Two-sided Dirac bounds for a muon bound to a Gaussian Cf nucleus

In the continuum in three dimensions (ħ = c = 1, unit mass), the radial Dirac equations are G′ + κG/r = (1 + E − V)F and F′ − κF/r = (1 − E + V)G, with V = −0.715 erf(0.39r)/r. This models a fixed nucleus with Z = 98, with rounded parameters and no other forces, and mc² is taken as 105.7 MeV. Bound the lowest level above −1 for κ = −3 (3d5/2), κ = 2 (3d3/2) and κ = −4 (4f7/2). Errors are relative to the binding energy 1 − E.

Bounds are rounded outwards (lower ones down, upper ones up). Errors come from the printed numbers.

Eliminating F shows that Q = ∫[(G′ + κG/r)²/(1 + E − V) + (1 − E + V)G²] dr vanishes on an eigenfunction. Its denominator is positive for E > −1, as V ≤ 0. Completing the square with any guess y(r) for −F/G gives Q ≥ ∫(1 + y²)(L − E)G² dr, where L = V + (1 − y² + y′ − 2κy/r)/(1 + y²). So E ≥ inf L. Since Q falls as E rises, any G with Q < 0 at a trial energy under 1 puts a level below it (Talman's minimax). Averages are taken in G². From a simple start, and with coefficients from convex optimization, each step adds the term that does best and can be rounded and proved in interval arithmetic, with near ties going to the shorter formula. A few of the others, picked by rank, are compared with it, using unrounded and uncertified optima. The tables give L at a few radii, the lower bound's error, and the time to round and prove it. Errors are measured from the middle of a validated node count's interval.

Take κ = −3 (3d5/2). As V ≥ −0.715/r, E ≥ √(1 − (0.715/3)²) ≥ 0.97118 (0.36%).
1. With y = 0.1209, L = V + (0.98538319 + 0.7254/r)/1.01461681 ≥ 0.97118, tightest at r ≈ 8.5.
2. Adding e^(−0.5r) removes 26% of the error. That gain would be 17% as large with r e^(−0.5r) and under 1% with r/(0.5 + r). With y = 0.12073 − 0.03e^(−0.5r), y′ + 6y/r = 0.72438/r + 0.015(r − 12)e^(−0.5r)/r and L ≥ 0.971207, tightest at r ≈ 5.9 and 15.
A node count gives 0.97128449 < E < 0.97128450.
step | L(5) | L(8.9) | L(14) | L(20) | L(30) | error | time
1 | 0.97201 | 0.97118 | 0.97118 | 0.97119 | 0.97119 | 0.36% | 0.1 s
2 | 0.971421 | 0.971263 | 0.971209 | 0.971217 | 0.971233 | 0.27% | 70 ms
G = r³ e^(−0.24r) has ⟨V⟩ ≈ −0.057109322 and ⟨0.24²/(1.9712917 − V)⟩ ≈ 0.028400966, whose sum is below −0.0287083, so E ≤ 0.9712917 (0.025%). G = r^3.01 e^(−0.244r) has ⟨V⟩ ≈ −0.057863834 and ⟨(0.01/r − 0.244)²/(1.9712875 − V)⟩ ≈ 0.029151244, whose sum is below −0.0287125, so E ≤ 0.9712875 (0.010%). The Schrödinger equation gives about 0.971679, rest mass included, which these bounds exclude even without the node count.

Take κ = 2 (3d3/2).
1. With y = −2.189/r + 0.104, y′ − 4y/r = 10.945/r² − 0.416/r and L ≥ 0.9692, tightest at r ≈ 11.
2. Adding e^(−0.1r) removes 95% of the error. That gain would be 99% as large with r/(5 + r). With y = −2.188/r + 0.1136 − 0.0387e^(−0.1r), y′ − 4y/r = 10.94/r² − 0.4544/r + 0.00387(40 + r)e^(−0.1r)/r and L ≥ 0.970445, tightest at r ≈ 6.1, 9.5 and 18.
3. Adding r/√(4 + r²) removes 51% of the error. That gain would be 43% as large with r/(25 + r²). With y = −1.84/r − 0.42 − 0.08167e^(−0.1r) + 0.52429r/√(4 + r²), y′ − 4y/r = 9.2/r² + 1.68/r + 0.008167(40 + r)e^(−0.1r)/r − 2.09716(3 + r²)/(4 + r²)^(3/2) and L ≥ 0.97048, tightest at r ≈ 9.6 and 19.
A node count gives 0.97051428 < E < 0.97051429.
step | L(4) | L(8.4) | L(13) | L(19) | L(30) | error | time
1 | 0.9825 | 0.9701 | 0.9694 | 0.9705 | 0.9725 | 4.5% | 90 ms
2 | 0.97205 | 0.970452 | 0.970455 | 0.970446 | 0.970632 | 0.23% | 0.2 s
3 | 0.970581 | 0.970495 | 0.970503 | 0.970480 | 0.970825 | 0.12% | 0.3 s
G = r³ e^(−0.25r) has ⟨V⟩ ≈ −0.059470377 and ⟨(5/r − 0.25)²/(1.9705243 − V)⟩ ≈ 0.029994582, whose sum is below −0.0294757, so E ≤ 0.9705243 (0.034%). G = r^2.94 e^(−0.247r) has ⟨V⟩ ≈ −0.059943849 and ⟨(4.94/r − 0.247)²/(1.9705197 − V)⟩ ≈ 0.030463523, whose sum is below −0.0294803, so E ≤ 0.9705197 (0.018%).

Take κ = −4 (4f7/2). As V ≥ −0.715/r, E ≥ √(1 − (0.715/4)²) ≥ 0.98389452 (0.0041%).
1. With y = 0.0901006, y′ + 8y/r = 0.7208048/r and L ≥ 0.98389451, tightest at r = ∞.
A node count gives 0.983895176 < E < 0.983895177.
step | L(10) | L(16) | L(24) | L(33) | L(50) | error | time
1 | 0.98389455 | 0.98389453 | 0.98389452 | 0.98389452 | 0.98389452 | 0.0041% | 10 ms
G = r⁴ e^(−0.18r) has ⟨V⟩ ≈ −0.032174441 and ⟨0.18²/(1.983897 − V)⟩ ≈ 0.016071437, whose sum is below −0.016103, so E ≤ 0.983897 (0.011%). G = r^3.94 e^(−0.179r) has ⟨V⟩ ≈ −0.03248283892 and ⟨(0.06/r + 0.179)²/(1.9838952 − V)⟩ ≈ 0.01637803213, whose sum is below −0.0161048, so E ≤ 0.9838952 (0.00015%).

Without the node counts, the best bounds above put E(2) − E(−3) between −0.086 and −0.072 MeV, which fixes the sign of this spin–orbit splitting, and E(−4) − E(2) between 1.4137 and 1.4180 MeV.